Three lower bounds compared for a quadratic-plus-cubic potential in four dimensions

(a) A particle in four dimensions has H = −∇² + V with V = r³/4 − r²/4 (ħ²/2m = 1). E₀ is its lowest energy. Bound E₀ by a solvable potential, by a factorization and by Temple's inequality.
(b) As in (a), with V = r³/4 − r²/2.

Bounds are rounded outwards (lower ones down, upper ones up), and energy variances are rounded up. Gaps, percentages and ratios of misses come from the rounded numbers as printed.

(a) The ground state has no node, so work among radial states. Here ∇²ψ = ψ″ + 3ψ′/r, with weight r³.

The harmonic potential V₀ = 4r²/9 has levels eₙ = (2/3)(4n + 4). Since
  V − V₀ + 4/5 = r³/4 − 25r²/36 + 4/5 = (r − 9/5)²(r/4 + 151/2880) + (49/320)(r − 71/35)² ≥ 0
min–max gives E₀ ≥ 8/3 − 4/5 = 28/15.

For real W(r), integrating ‖ψ′ + Wψ‖² by parts gives H = A†A + U, with A = d/dr + W and U = V + div W − W², where div W = W′ + 3W/r (it is enough to treat ψ that vanish near r = 0). As A†A ≥ 0, E₀ ≥ inf U, and a number lies under U if the difference can be written with no negative term. With W = kr + b + a/r, U = r³/4 − (k² + 1/4)r² − 2bkr − 2ak − b² + 4k + (3b − 2ab)/r + (2a − a²)/r², and inf U is largest near a = 0.338, b = −0.650 and k = 0.924. For W = 15r/16 − 11/16 + 3/(8r),
  div W = 15/4 − 33/(16r) + 3/(4r²) and W² = 225r²/256 − 165r/128 + 301/256 − 33/(64r) + 9/(64r²)
  U = r³/4 − 289r²/256 + 165r/128 + 659/256 − 99/(64r) + 39/(64r²)
  r²(U − 193/96) = r⁵/4 − 289r⁴/256 + 165r³/128 + 433r²/768 − 99r/64 + 39/64 = (r − 2)²[(r − 3/4)²(r/4 + 63/256) + r/512 + 9/4096] + (25/768)(r − 6/5)² ≥ 0
so E₀ ≥ 193/96 > 2.01.

Let E₁ be the next level in this sector. The harmonic potential V₀ = 9r²/16 has levels eₙ = (3/4)(4n + 4). Since
  V − V₀ + 4/3 = r³/4 − 13r²/16 + 4/3 = (1/4)r(r − 2)² + (3/16)(r − 8/3)² ≥ 0
min–max gives E₁ ≥ 6 − 4/3 = 14/3. If E₁ ≥ ρ, then (H − E₀)(H − ρ) ≥ 0, so a state of mean energy η < ρ and variance σ² gives Temple's bounds η − σ²/(ρ − η) ≤ E₀ ≤ η.

For ψ = (1 + 4r)φ with φ = e^(−2r), (H − 2)ψ = (r⁴ − 3r³/4 − r²/4 − 24r + 34 − 6/r)φ. Averaging over the normalized φ², ⟨rⁿ⁺¹⟩/⟨rⁿ⟩ = (n + 4)/4, so ⟨1/r²⟩ = 8/3, ⟨1/r⟩ = 4/3, ⟨r⟩ = 1, ⟨r²⟩ = 5/4, ⟨r³⟩ = 15/8, ⟨r⁴⟩ = 105/32, ⟨r⁵⟩ = 105/16, ⟨r⁶⟩ = 945/64, ⟨r⁷⟩ = 4725/128 and ⟨r⁸⟩ = 51975/512. Then
  ‖ψ‖² = ⟨16r² + 8r + 1⟩ = 20 + 8 + 1 = 29
  (ψ, (H − 2)ψ) = ⟨4r⁵ − 2r⁴ − 7r³/4 − 385r²/4 + 112r + 10 − 6/r⟩ = 105/4 − 105/16 − 105/32 − 1925/16 + 112 + 10 − 8 = 323/32
  ‖(H − 2)ψ‖² = ⟨r⁸ − 3r⁷/2 + r⁶/16 − 381r⁵/8 + 1665r⁴/16 − 51r³ + 568r² − 1629r + 1444 − 408/r + 36/r²⟩ = 51975/512 − 14175/256 + 945/1024 − 40005/128 + 174825/512 − 765/8 + 710 − 1629 + 1444 − 544 + 96 = 58733/1024
so η = 2 + (323/32)/29 = 2179/928 and σ² = (58733/1024)/29 − (323/928)² < 1.86. Thus E₀ ≥ 2179/928 − 1.86/(14/3 − 2179/928) > 1.54.

So 2.01 ≤ E₀ ≤ 2.35, a gap of 16% of the zero-point energy (2.13). Numerically (uncertified) E₀ ≈ 2.090. On the same scale the lower bounds 1.86, 2.01 and 1.54 miss it by 11%, 3.8% and 26%, and the upper by 12%. Here the factorization comes 0.23/0.08 ≈ 2.9 times closer than the solvable potential.

(b) The harmonic potential V₀ = r²/4 has levels eₙ = (1/2)(4n + 4). Since
  V − V₀ + 1 = r³/4 − 3r²/4 + 1 = (r − 2)²(r/4 + 1/4) ≥ 0
min–max gives E₀ ≥ 2 − 1 = 1.

With W = kr + b + a/r, U = r³/4 − (k² + 1/2)r² − 2bkr − 2ak − b² + 4k + (3b − 2ab)/r + (2a − a²)/r², and inf U is largest near a = 0.590, b = −1.01 and k = 0.885. For W = 7r/8 − 17/16 + 11/(16r),
  div W = 7/2 − 51/(16r) + 11/(8r²) and W² = 49r²/64 − 119r/64 + 597/256 − 187/(128r) + 121/(256r²)
  U = r³/4 − 81r²/64 + 119r/64 + 299/256 − 221/(128r) + 231/(256r²)
  r²(U − 303/256) = r⁵/4 − 81r⁴/64 + 119r³/64 − r²/64 − 221r/128 + 231/256 = (r − 2)²[(r − 1)²(r/4 + 7/32) + (1/64)(r − 1/2)²] + (3/256)(r − 1)² ≥ 0
so E₀ ≥ 303/256 > 1.183.

The harmonic potential V₀ = 4r²/9 has levels eₙ = (2/3)(4n + 4). Since
  V − V₀ + 2 = r³/4 − 17r²/18 + 2 = (r − 5/2)²(r/4 + 7/32) + (25/288)(r − 27/10)² ≥ 0
min–max gives E₁ ≥ 16/3 − 2 = 10/3.

For ψ = φ = r^(7/2) e^(−3r), (H + 9)ψ = (r³/4 − r²/2 + 30/r − 77/(4r²))φ. Averaging over the normalized φ², ⟨rⁿ⁺¹⟩/⟨rⁿ⟩ = (n + 11)/6, so ⟨1/r⁴⟩ = 9/35, ⟨1/r³⟩ = 3/10, ⟨1/r²⟩ = 2/5, ⟨1/r⟩ = 3/5, ⟨r⟩ = 11/6, ⟨r²⟩ = 11/3, ⟨r³⟩ = 143/18, ⟨r⁴⟩ = 1001/54, ⟨r⁵⟩ = 5005/108 and ⟨r⁶⟩ = 10010/81. Then
  (ψ, (H + 9)ψ) = ⟨r³/4 − r²/2 + 30/r − 77/(4r²)⟩ = 143/72 − 11/6 + 18 − 77/10 = 3763/360
  ‖(H + 9)ψ‖² = ⟨r⁶/16 − r⁵/4 + r⁴/4 + 15r² − 317r/8 + 77/4 + 900/r² − 1155/r³ + 5929/(16r⁴)⟩ = 5005/648 − 5005/432 + 1001/216 + 55 − 3487/48 + 77/4 + 360 − 693/2 + 7623/80 = 720343/6480
so η = −9 + 3763/360 = 523/360 and σ² = 720343/6480 − (3763/360)² < 1.91. Thus E₀ ≥ 523/360 − 1.91/(10/3 − 523/360) = 21307/48744 > 0.437.

So 1.183 ≤ E₀ ≤ 1.453, a gap of 17% of the zero-point energy (1.58). Numerically (uncertified) E₀ ≈ 1.2864. On the same scale the lower bounds 1.000, 1.183 and 0.437 miss it by 18%, 6.5% and 54%, and the upper by 11%. Here the factorization comes 0.2864/0.1034 ≈ 2.8 times closer than the solvable potential.